How much do the electrons of Th²¹⁺ repel?

The thorium ion Th²¹⁺ has 69 electrons and a fixed nucleus, with H = Σᵢ(−½∇ᵢ² − 90/rᵢ) + W (continuum, nonrelativistic, atomic units), where W sums 1/rᵢⱼ over 2346 pairs. Bound ⟨W⟩ and ⟨Σ1/rᵢ⟩ in an exact ground state, of energy E.

Bounds are rounded outwards (lower ones down, upper ones up). The gap and percentages come from the printed numbers.

The Hartree–Fock determinant [Xe] 4f¹⁴ 5d ²D gives E ≤ −24203. So for any number t, a lower bound L on H + tW gives, in the ground state, t⟨W⟩ ≥ L − E ≥ L + 24203. Smearing the 69 electrons to Gaussians of width s lowers their repulsion, and their difference from a screening charge (charges q shaped like exp(−r²/a²)) has a positive Coulomb energy. Dropping that square gives Onsager's inequality W ≥ Σᵢu(rᵢ) − D, with u(r) = maxₛ[Σq erf(r/√(a² + s²))/r − 1/(√(2π)s)] and D = ΣΣqq′/√(π(a² + a′²)). That leaves independent electrons, whose lowest levels we add up. At t = 0, (q, a) = (3.3, 0.022), (13.1, 0.078), (29.9, 0.23), (22.3, 0.5) gives D ≤ 8110.62 (the unrounded sum of self-energies near 197, 878, 1551, 397 and cross terms near 602, 482, 166, 1820, 651, 1367). At a few radii, with one term for each Gaussian and the smeared electron's self-energy last, adding the terms as rounded:

r | best s | u(r) | screened charge 90 − ru
0.01 | 0.012 | 141 + 186 + 146 + 50 − 33 = 490 | 85.1
0.03 | 0.017 | 96 + 177 + 145 + 50 − 23 = 445 | 76.7
0.1 | 0.036 | 33.0 + 117.9 + 136.5 + 49.5 − 11.1 = 325.8 | 57.4
0.3 | 0.085 | 11.0 + 43.7 + 91.3 + 44.4 − 4.7 = 185.7 | 34.3
1 | 0.35 | 3.30 + 13.10 + 29.88 + 21.84 − 1.14 = 66.98 | 23.0

Lower bounds on the filled levels of −½∇² − 90/r + u are 1s² −3574.56, 2s² −636.99, 2p⁶ −618.22, 3s² −174.46, 3p⁶ −164.95, 3d¹⁰ −146.72, 4s² −57.28, 4p⁶ −52.82, 4d¹⁰ −44.38, 4f¹⁴ −32.70, 5s² −24.84, 5p⁶ −22.97, 5d −19.58, so E ≥ −16478.40 − 8110.62 ≥ −24590. That gap, 387 or 1.6% of the upper bound's size, gets divided by t, so t can't be small, while a large t distorts the atom.

The ground state's kinetic energy is |E| (virial theorem), so rescaling it gives the sharper 2|E| − t⟨W⟩ ≤ 2√(|E||L|). As |E| − √(|E||L|) grows with |E| here, 24203 may stand for |E|. The table shows both versions.

t | L | ⟨W⟩, plain | ⟨W⟩, rescaled
−1 | −33858 | ≤ 9655 | ≤ 8847
−0.95 | −33320 | ≤ 9597 | ≤ 8832
−0.7 | −30740 | ≤ 9339 | ≤ 8782
−0.5 | −28818 | ≤ 9230 | ≤ 8828
−0.3 | −27025 | ≤ 9407 | ≤ 9148
−0.2 | −26179 | ≤ 9880 | ≤ 9687
−0.1 | −25366 | ≤ 11630 | ≤ 11494
0.07 | −24067 | ≥ 1942 | ≥ 1945
0.15 | −23494 | ≥ 4726 | ≥ 4761
0.2 | −23148 | ≥ 5275 | ≥ 5333
0.3 | −22489 | ≥ 5713 | ≥ 5818
0.5 | −21354 | ≥ 5698 | ≥ 5876
0.7 | −20459 | ≥ 5348 | ≥ 5573

At t = −0.7, with u and D multiplied by 0.3, (q, a) = (2.9, 0.02), (11.8, 0.067), (35.6, 0.18), (18.6, 0.36) gives 0.3D ≤ 3166.22 (the unrounded sum of self-energies near 50.3, 249, 843, 115 and cross terms near 166, 193, 50.6, 740, 203, 557) and, per electron, the lower bounds 1s² −3883.02, 2s² −879.17, 2p⁶ −872.58, 3s² −351.71, 3p⁶ −347.89, 3d¹⁰ −340.68, 4s² −183.14, 4p⁶ −180.96, 4d¹⁰ −176.88, 4f¹⁴ −171.32, 5s² −111.97, 5p⁶ −110.74, 5d −108.49, so H + tW ≥ −27573.61 − 3166.22 ≥ −30740. Hence ⟨W⟩ ≤ 2(24203 − √(24203 × 30740))/(−0.7) ≤ 8782.

At t = 0.5, with u and D multiplied by 1.5, (q, a) = (4.4, 0.027), (16.6, 0.1), (28, 0.35), (13.2, 1.3) gives 1.5D ≤ 8272.23 (the unrounded sum of self-energies near 429, 1649, 1340, 80.2 and cross terms near 1194, 594, 75.6, 2161, 284, 465) and, per electron, the lower bounds 1s² −3445.70, 2s² −545.30, 2p⁶ −519.42, 3s² −119.11, 3p⁶ −107.29, 3d¹⁰ −84.65, 4s² −22.31, 4p⁶ −17.72, 4d¹⁰ −9.47, 5s² −2.00, 5p⁶ −0.72, 15 at the edge of the continuum −0.01, so H + tW ≥ −13081.09 − 8272.23 ≥ −21354. Hence ⟨W⟩ ≥ 2(24203 − √(24203 × 21354))/0.5 ≥ 5876.

So 5876 ≤ ⟨W⟩ ≤ 8782, around the determinant's 7836. The width is 37% of that value and 7.5 times the energy gap, and rescaling removed 17% of the plain interval. The virial theorem also gives 90⟨Σ1/rᵢ⟩ = ⟨W⟩ + 2|E|, so ⟨Σ1/rᵢ⟩ is between (5876 + 48406)/90 ≥ 603 and (8782 + 49180)/90 ≤ 645. The determinant has 2 × 89.4 + 2 × 21.2 + 6 × 21.2 + 2 × 8.3 + 6 × 8.3 + 10 × 8.2 + 2 × 3.8 + 6 × 3.7 + 10 × 3.5 + 14 × 3.3 + 2 × 1.8 + 6 × 1.8 + 1 × 1.6 ≈ 624, subshell by subshell. The ratio of repulsion to nuclear attraction, ⟨W⟩/(⟨W⟩ + 2|E|), lies between 0.106 and 0.154.